A spin-1 Coulomb problem with Rashba coupling

In effective atomic units, H = ½p² + 0.25(S_xp_y − S_yp_x) − 1/r, with spin-1 matrices S. Enclose E, the second level with J_z = L_z + S_z = 0, in the 2D continuum.

Bounds are rounded outwards (lower ones down, upper ones up), and each ε up to which W ≥ 0 is proved is rounded down. Gaps and percentages come from the printed numbers.

Without the attraction, H₀ has the lowest band ½p² − √((0.25p_y)² + (0.25p_x)²). Its minimum is at |p| = 0.25, where the energy is E₀ = −0.25²/2 = −0.03125.

Giving 0.36p² to the attraction puts its second level in this sector, n = 3/2, at −(2/9)/0.72. Then the band of H₀ − 0.36p² starts at −0.25²/0.56 = −25/224. Together, E ≥ −0.4203.

To prove E ≥ ε, show that H − ε has at most one negative eigenvalue. For a share t of the kinetic energy, write H − ε = [t(p² + λ²)/2 − 1/r] + W. The bracket is diagonal in the Sturmians, which are Coulomb functions with the common exponent λ and ⟨1/r⟩ = 1. Its entries are tλn − 1, with n = radial nodes + |m| + ½, so only the first few are negative. If W ≥ 0, then W ≥ WP(PWP)⁻¹PW for any projector P (Aronszajn), and with P on a few Sturmians that leaves a finite matrix.

Now P takes all Sturmians with n ≤ N. The upper bound is Rayleigh–Ritz's in the same shells, with its own λ, and both are checked in interval arithmetic.
N | functions | λ | t | lower | upper | gap/binding | seconds, given λ
3/2 | 4 | 0.8 | 0.66 | −0.304 | −0.222 | 0.33 | 0.008
5/2 | 7 | 0.8 | 0.617 | −0.2796 | −0.2733 | 0.026 | 0.009
9/2 | 13 | 0.8 | 0.61 | −0.2774744 | −0.277446 | 1.2e-4 | 0.007
13/2 | 19 | 0.8 | 0.61 | −0.277467346 | −0.277467272 | 3.0e-7 | 0.008
The binding energy obeys 0.246217272 ≤ E₀ − E ≤ 0.246217346, and relative gaps use its lower end. The earlier lower bound falls short of the best upper one by 58% (shared kinetic energy).

At N = 9/2 and λ = 0.8, a small t leaves more Sturmians with tλn < 1, and a large t makes W ≥ 0 fail sooner:
t | 1/(tλ) | W ≥ 0 is proved up to ε = | lower
0.06 | 20.8 | −0.0525 | none found
0.2 | 6.25 | −0.1031 | none found
0.3 | 4.17 | −0.1407 | −0.27763
0.61 | 2.05 | −0.2754 | −0.2774744
0.8 | 1.56 | −0.4123 | −0.413

The best Ritz function's moments (uncertified) are ⟨1/r⟩ ≈ 0.454, ⟨r⟩ ≈ 3.31 and ⟨S_xp_y − S_yp_x⟩ ≈ −0.402. The weights of abs(m) = 0 and 1 are 0.8047 and 0.1953.

Other levels, bounded the same way:
sector | level | lower | upper | level − E ≥ | ≤
J_z = 1 | 1 | −2.03143 | −2.03142 | −1.75397 | −1.75395
J_z = 2 | 1 | −0.28331 | −0.28330 | −0.00585 | −0.00583
J_z = 0 | 1 | −2.06180 | −2.06179 | −1.78434 | −1.78432

Varying a factor on the coupling:
factor | E₀ | binding at least | at most
0.3 | −0.002813 | 0.22494 | 0.22495
0.7 | −0.01531 | 0.23544 | 0.23545
1 | −0.03125 | 0.24621 | 0.24622
1.4 | −0.06125 | 0.26193 | 0.26194